Two spin-½ fermions on a ring with a lattice of three wells

Two spin-½ fermions (ħ = m = 1) move in the continuum on a ring of circumference 12, with −6 ≤ x ≤ 6, in the potential v(x) = −0.5 cos(πx/2). They have the softened dipolar repulsion w(r) = 2/(r² + 1)^(3/2) along the chord r = (12/π)|sin(πΔx/12)|. E is the lowest singlet without flux. What does a flux Φ of half a quantum do?

Bounds, including those on w and one-particle levels, are rounded outwards (lower ones down, upper ones up). Gaps come from the printed numbers.

The lowest one-particle levels are:
Φ | orbital | free wavenumber | energy to first order in v | certified at least
0 | 1 | 0 | 0 + 0 | −0.095
0 | 2, 3 | ±(1/6)π | 0.137 + 0 ± 0 | −0.008, −0.008
0 | 4, 5 | ±(1/3)π | 0.548 + 0 ± 0 | 0.640, 0.640
½ | 1, 2 | ±(1/12)π | 0.034 + 0 ± 0 | −0.071, −0.071
Dropping w gives E ≥ −2 × 0.095 = −0.190, and w ≥ w(12/π) ≥ 0.032 raises that to −0.158.

A preliminary trial state gives E ≤ −0.08. Bazley's inequality w ≥ P[P(w + c)⁻¹P]⁻¹P − c holds for any projection P and shift c > 0. If P keeps the orbital products with energy under the cutoff −0.08 + c, all others stay at or above −0.08, and a finite matrix gives the bound. For the orbitals (1,1) alone, ⟨w⟩ ≈ 0.380 would become 1/6.831 − 0.05 ≈ 0.096 at c = 0.05. The cutoff −0.03 keeps (1,1), (1,2) and (1,3), where 1/(w + 0.05) ≈ [[6.831, 0, 0], [0, 3.959, 0], [0, 0, 3.959]]. From unrounded entries and orbital energies, H becomes [[−0.094, 0, 0], [0, 0.100, 0], [0, 0, 0.100]], which gives −0.094.

Rayleigh–Ritz gives upper bounds, and gaps are relative to w's effect, 0.110.
c | cutoff | states | lower | upper | gap | time
0.05 | −0.03 | 3 | −0.10 | 0.19 | 264% | 40 ms
1 | 0.92 | 12 | −0.0806 | −0.0786 | 1.8% | 30 ms
3 | 2.92 | 38 | −0.080203 | −0.080185 | 0.016% | 30 ms
So −0.080203 ≤ E ≤ −0.080185.

The same method encloses the other states.
state | bound without w | main orbitals and weight | lower | upper | minus E
lowest triplet at Φ = 0 | −0.103 | degenerate | −0.0391902 | −0.0391873 | [0.0409948, 0.0410157]
lowest singlet at Φ = ½ | −0.142 | degenerate | −0.041228 | −0.041216 | [0.038957, 0.038987]
lowest triplet at Φ = ½ | −0.142 | degenerate | −0.0777972 | −0.0777944 | [0.0023878, 0.0024086]
The flux raises the ground state by between 0.0023878 and 0.0024086. The ground state is a singlet at Φ = 0 and a triplet at Φ = ½.

Other repulsions give:
w | ground state at Φ = 0 | at Φ = ½ | shift
0.2/(r² + 1)^(3/2) | singlet [−0.16179, −0.16178] | triplet [−0.13370, −0.13369] | [0.02808, 0.02810]
0.5/(r² + 1)^(3/2) | singlet [−0.13868, −0.13867] | triplet [−0.12387, −0.12386] | [0.01480, 0.01482]
1/(r² + 1)^(3/2) | singlet [−0.11495, −0.11494] | triplet [−0.10801, −0.10800] | [0.00693, 0.00695]
3/(r² + 1)^(3/2) | singlet [−0.05012, −0.05011] | triplet [−0.04906, −0.04905] | [0.00105, 0.00107]